Lehmann's bounds on four ³A′ levels of CHeH⁷⁺ (isosceles triangle with apex angle 120°, R = 0.8 bohr)

Two electrons move in the continuum around fixed nuclei: C and He are each a distance R from H, at an angle of 120°, where R = 0.8. In atomic units Ĥ = h₁ + h₂ + 1/r₁₂, with h = −∇²/2 − 6/r_C − 1/r_H − 2/r_He. Energies omit the nuclear repulsion, 2/0.8 + 6/0.8 + 12/1.386 ≈ 18.66. The point group is Cs, with C at (0.39, 0, 0), H at (−0.35, −0.32, 0) and He at (−0.99, 0.16, 0). In the sector ³A′ (totally symmetric), the levels are E₀ ≤ E₁ ≤ …, with each multiplet counted once. Enclose the lowest few together.

Energy bounds are rounded outwards (lower ones and ρ down, upper ones up), and certified gaps are rounded up. Heights above E₀ and their percentages come from the printed bounds.

The states of h below −1.88 are counted by the eigenvalues above 1 of its Birman–Schwinger kernel. Expanding that in 1950 Sturmians, with a bound on the rest, shows that eigenvalue number 31 is at most 0.984, so there are only 30: 20×a′ + 10×a″. Gaussian orbitals |i⟩ approximate those, and 11×a′ + 4×a″ more allow for correlation. Bounds on their residuals prove h ≥ Σ eᵢ|i⟩⟨i| − 1.88(1 − P), where P projects on all 45. These are the main ones used below, with their radius about the centre of charge, their mean inverse distance from each kind of centre (which shows where they sit) and their e:

orbital | √⟨r²⟩ | ⟨1/r_C⟩ | ⟨1/r_H⟩ | ⟨1/r_He⟩ | e
1a′ | 0.476 | 6.01 | 1.27 | 0.73 | −20.770
2a′ | 0.785 | 1.37 | 2.01 | 1.53 | −8.757
3a′ | 0.892 | 1.51 | 1.22 | 0.85 | −7.045
4a′ | 1.2 | 1.58 | 0.81 | 0.56 | −6.344
5a′ | 1.1 | 1.18 | 1.15 | 1.87 | −5.883
6a′ | 1.3 | 0.92 | 1.09 | 0.93 | −4.467
7a′ | 1.7 | 0.76 | 0.89 | 0.73 | −4.025
8a′ | 1.5 | 0.80 | 0.77 | 0.62 | −3.803

Without repulsion a configuration has its bare energy, the sum of its e. A state with an electron outside P is only known to lie above −20.770 − 1.88 = −22.650, a ceiling on every bound from these orbitals. Bazley's projection restores part of the repulsion: by Cauchy–Schwarz, 1/r₁₂ is at least the operator that is (Q r₁₂ Q)⁻¹ on a set Q of configurations and 0 elsewhere, so that replacement lowers every level.

Alone in Q, a configuration is lifted by 1/⟨r₁₂⟩, which is less than its true ⟨1/r₁₂⟩, while the others stay at their bare energies. The lowest few are:

sector | configuration | bare | ⟨r₁₂⟩ | bare + 1/⟨r₁₂⟩ | ⟨1/r₁₂⟩
³A′ | 1a′ 2a′ | −20.770 − 8.757 = −29.527 | 1.001 | −28.53 | 1.18
³A′ | 1a′ 3a′ | −20.770 − 7.045 = −27.815 | 0.8872 | −26.69 | 1.37
³A′ | 1a′ 4a′ | −20.770 − 6.344 = −27.114 | 0.9370 | −26.05 | 1.28
³A′ | 1a′ 5a′ | −20.770 − 5.883 = −26.653 | 1.277 | −25.87 | 1.00
³A′ | 1a′ 6a′ | −20.770 − 4.467 = −25.237 | 1.381 | −24.51 | 0.881
³A′ | 1a′ 7a′ | −20.770 − 4.025 = −24.795 | 1.665 | −24.19 | 0.724
³A′ | 1a′ 8a′ | −20.770 − 3.803 = −24.573 | 1.458 | −23.89 | 0.796

That projection supplies a ρ ≤ Eₙ. Take the lowest n Ritz functions ψ of K correlated Gaussians, with upper bounds λ and residuals r = (Ĥ − λ)ψ. If their matrix of (Ĥ − x)(Ĥ − ρ) has k negative eigenvalues, then at least k levels lie between x and ρ, so Eₙ₋ₖ > x. That is Lehmann's bound. Even with half its kinetic energy, h is certified to stay above −42. So with T the electrons' kinetic energy and any s > 0, Ĥ + c ≥ (T + s)/2 for c = 84 + s/2. Dividing the product by Ĥ + c gives a weighted bound, in which (ρ + c)μ takes the place of ‖r‖² when x is near λ, for a certified μ ≥ 2⟨r|(T + s)⁻¹|r⟩. For comparison, "one by one" estimates the gap from applying that to single functions from the top down, each taking as its ρ the better of the result for the level above and Bazley's bound on it.

³A′ has 31·30/2 (a′⊗a′) + 14·13/2 (a″⊗a″) = 556 configurations. With Q made from the lowest orbitals:

orbitals | size of Q | E₀ ≥ | E₁ ≥ | E₂ ≥ | E₃ ≥ | E₄ ≥
2 | 1 | −28.529 | −27.815 | −27.114 | −26.653 | −25.237
3 | 3 | −28.527 | −27.114 | −26.679 | −26.653 | −25.237
6 | 10 | −28.476 | −26.672 | −26.035 | −25.783 | −25.237
9 | 22 | −28.464 | −26.654 | −26.030 | −25.782 | −24.573
13 | 42 | −28.464 | −26.625 | −26.028 | −25.780 | −24.486
30 | 235 | −28.453 | −26.610 | −25.982 | −25.744 | −24.453
37 | 366 | −28.435 | −26.575 | −25.957 | −25.697 | −24.417
45 | 556 | −28.408 | −26.531 | −25.901 | −25.656 | −24.401

Take n = 4, ρ = −24.401, s = 20 and c = 94. In brackets is each Ritz value's gap to its weighted lower bound, with both rounded outwards:

K | λ₀ | λ₁ | λ₂ | λ₃ | seconds
8 | −27.517 (61.122) | −25.583 (44.449) | −25.056 (36.050) | −24.516 (23.354) | 0.5
16 | −28.065 (21.658) | −26.078 (15.490) | −25.609 (14.199) | −25.245 (9.505) | 1
32 | −28.272 (6.438) | −26.355 (4.837) | −25.780 (4.326) | −25.465 (3.296) | 1.9
64 | −28.315 (0.357) | −26.435 (1.068) | −25.815 (1.139) | −25.546 (0.912) | 4.5
128 | −28.323 (0.051) | −26.449 (0.162) | −25.821 (0.124) | −25.556 (0.260) | 12
256 | −28.3243 (0.0074) | −26.451 (0.029) | −25.822 (0.022) | −25.558 (0.054) | 41

At K = 256, the certified gaps compare with the estimates from the matrix's diagonal alone:

level | ‖r‖²/(ρ − λ) | unweighted gap | μ(ρ + c)/(ρ − λ) | weighted gap | one by one
E₀ | 15.6/3.9233 ≈ 4.0 | 13 | 0.000408·69.599/3.9233 ≈ 0.0072 | 0.0074 | 0.015
E₁ | 16.5/2.050 ≈ 8.0 | 10 | 0.000813·69.599/2.050 ≈ 0.028 | 0.029 | 0.10
E₂ | 14.9/1.421 ≈ 10 | 8.7 | 0.000419·69.599/1.421 ≈ 0.021 | 0.022 | 0.14
E₃ | 17.6/1.157 ≈ 15 | 6.7 | 0.000883·69.599/1.157 ≈ 0.053 | 0.054 | 0.053

Unweighted, λ − ‖r‖²/(ρ − λ) is lower for the top function (about −40.56) than for the first (−32.32), and counting down from ρ gives the lowest bound to E₀.

level | leading configurations (uncertified) | best enclosure | height above E₀
E₀ | 1a′ 2a′ 98% | [−28.3317, −28.3243] | —
E₁ | 1a′ 3a′ 96% | [−26.480, −26.451] | [1.8443, 1.8807] (±0.98%)
E₂ | 1a′ 4a′ 95% | [−25.844, −25.822] | [2.4803, 2.5097] (±0.59%)
E₃ | 1a′ 5a′ 93% | [−25.612, −25.558] | [2.7123, 2.7737] (±1.1%)